A relativistic kinetic energy with a quadratic-plus-quartic potential in three dimensions

(a) A particle in three dimensions has H = √(p² + M²) + V with M = 1 and V = r⁴/4 + r² (ħ = c = 1). Enclose its lowest energy E₀ with angular momentum ℓ = 1.
(b) As in (a), with V = r⁴/2 + r².
(c) As in (a), with V = 4r⁴ + r².

Bounds are rounded outwards (lower ones down, upper ones up), and Kato's constant is rounded down. Gaps and percentages come from the rounded numbers as printed.

(a) Writing ψ = rYf(r), with Y a spherical harmonic, makes f a radial function in 5 dimensions, on which |p| acts as it does there. As e^(−t|p|) preserves positivity, Barta's |p| ≥ (|p|φ)/φ holds for φ > 0. On the Poisson kernel b(b² + r²)^(−3), and on its integral over b, |p| acts as −∂/∂b. By Cauchy–Schwarz, √(p² + M²) ≥ k|p| + M√(1 − k²) for 0 ≤ k ≤ 1.

Kato's inequality has the constant π/2 > 25/16 here, so |p| ≥ (25/16)/r. With k = 12/13 and U = V + (12/13)((25/16)/r),
  r(U − 38/15) = r⁵/4 + r³ − 38r/15 + 75/52 = r(r − 5/6)²(r²/4 + 5r/12 + 73/48) + (485/216)(r − 4/5)² + r/320 + 37/7020 ≥ 0
so E₀ ≥ 38/15 + 5/13 = 569/195 > 2.91.

φ = (1 + r²)^(−2) gives |p| ≥ 4/(1 + r²). With k = 12/13 and U = V + (12/13)(4/(1 + r²)),
  (r² + 1)(U − 350/117) = r⁶/4 + 5r⁴/4 − 233r²/117 + 82/117 = (r² − 2/3)²(r²/4 + 41/26) + r⁴/156 ≥ 0
so E₀ ≥ 350/117 + 5/13 = 395/117 > 3.37.

φ = (25/16 + r²)^(−3) gives |p| ≥ (25/4 − 4r²/5)/(25/16 + r²). With k = 12/13 and U = V + (12/13)((25/4 − 4r²/5)/(25/16 + r²)),
  (16r² + 25)(U − 47/15) = 4r⁶ + 89r⁴/4 − 1441r²/39 + 545/39 = (r² − 2/3)²(4r² + 283/12) + 4(r² − 71/78)² + 815/4563 ≥ 0
so E₀ ≥ 47/15 + 5/13 = 686/195 > 3.51.

Upper bound. The state f = e^(−a²r²/2) has ⟨H⟩ ≤ √(5a²/2 + 1) + 35/(16a⁴) + 5/(2a²), by concavity of the root. That is least near a = 1.74, and a = 5/3 gives E₀ ≤ √286/6 + 567/2000 + 9/10 < 4.01.

So 3.51 ≤ E₀ ≤ 4.01, a gap of 17% of the height above M + min V (2.88). Numerically (uncertified) E₀ ≈ 3.883. On the same scale the lower bounds 2.91, 3.37 and 3.51 miss it by 34%, 18% and 13%, and the upper by 4.4%.

(b) Kato's inequality has the constant π/2 > 25/16 here, so |p| ≥ (25/16)/r. With k = 12/13 and U = V + (12/13)((25/16)/r),
  r(U − 21/8) = r⁵/2 + r³ − 21r/8 + 75/52 = (r − 3/4)²(r³/2 + 3r²/4 + 59r/32 + 1005/512) + (195/512)(r − 49/52)² ≥ 0
so E₀ ≥ 21/8 + 5/13 = 313/104 > 3.00.

φ = (4/9 + r²)^(−2) gives |p| ≥ (8/3)/(4/9 + r²). With k = 12/13 and U = V + (12/13)((8/3)/(4/9 + r²)),
  (9r² + 4)(U − 123/40) = 9r⁶/2 + 11r⁴ − 947r²/40 + 1281/130 = (r² − 3/4)²(9r²/2 + 35/2) + r⁴/4 + 7r²/160 + 21/2080 ≥ 0
so E₀ ≥ 123/40 + 5/13 = 1799/520 > 3.45.

φ = (36/25 + r²)^(−3) gives |p| ≥ (6 − 5r²/6)/(36/25 + r²). With k = 12/13 and U = V + (12/13)((6 − 5r²/6)/(36/25 + r²)),
  (25r² + 36)(U − 163/50) = 25r⁶/2 + 43r⁴ − 1683r²/26 + 6858/325 = (r² − 3/5)²(25r²/2 + 58) + 24r²/65 + 72/325 ≥ 0
so E₀ ≥ 163/50 + 5/13 = 2369/650 > 3.64.

Upper bound. The state f = e^(−a²r²/2) has ⟨H⟩ ≤ √(5a²/2 + 1) + 35/(8a⁴) + 5/(2a²), by concavity of the root. That is least near a = 1.88, and a = 2 gives E₀ ≤ √11 + 35/128 + 5/8 = 115/128 + √11 < 4.22.

So 3.64 ≤ E₀ ≤ 4.22, a gap of 19% of the height above M + min V (3.07). Numerically (uncertified) E₀ ≈ 4.074. On the same scale the lower bounds 3.00, 3.45 and 3.64 miss it by 35%, 20% and 14%, and the upper by 4.8%.

(c) Kato's inequality has the constant π/2 > 25/16 here, so |p| ≥ (25/16)/r. With k = 12/13 and U = V + (12/13)((25/16)/r),
  r(U − 81/25) = 4r⁵ + r³ − 81r/25 + 75/52 = (r − 3/5)²(4r³ + 24r²/5 + 133r/25 + 332/125) + 2(r − 123/250)² + 1641/812500 ≥ 0
so E₀ ≥ 81/25 + 5/13 = 1178/325 > 3.62.

φ = (1/4 + r²)^(−2) gives |p| ≥ 2/(1/4 + r²). With k = 24/25 and U = V + (24/25)(2/(1/4 + r²)),
  (4r² + 1)(U − 159/40) = 16r⁶ + 8r⁴ − 149r²/10 + 741/200 = (r² − 5/12)²(16r² + 64/3) + r²/10 + 7/5400 ≥ 0
so E₀ ≥ 159/40 + 7/25 = 851/200 > 4.25.

φ = (9/16 + r²)^(−3) gives |p| ≥ (15/4 − 4r²/3)/(9/16 + r²). With k = 24/25 and U = V + (24/25)((15/4 − 4r²/3)/(9/16 + r²)),
  (16r² + 9)(U − 106/25) = 64r⁶ + 52r⁴ − 1983r²/25 + 486/25 = (r² − 2/5)²(64r² + 2399/320) + (6125/64)(r² − 382/875)² ≥ 0
so E₀ ≥ 106/25 + 7/25 = 113/25 = 4.52.

Upper bound. The state f = e^(−a²r²/2) has ⟨H⟩ ≤ √(5a²/2 + 1) + 35/a⁴ + 5/(2a²), by concavity of the root. That is least near a = 2.57, and a = 5/2 gives E₀ ≤ √266/4 + 112/125 + 2/5 = 162/125 + √266/4 < 5.38.

So 4.52 ≤ E₀ ≤ 5.38, a gap of 21% of the height above M + min V (4.18). Numerically (uncertified) E₀ ≈ 5.182. On the same scale the lower bounds 3.62, 4.25 and 4.52 miss it by 37%, 22% and 16%, and the upper by 4.7%.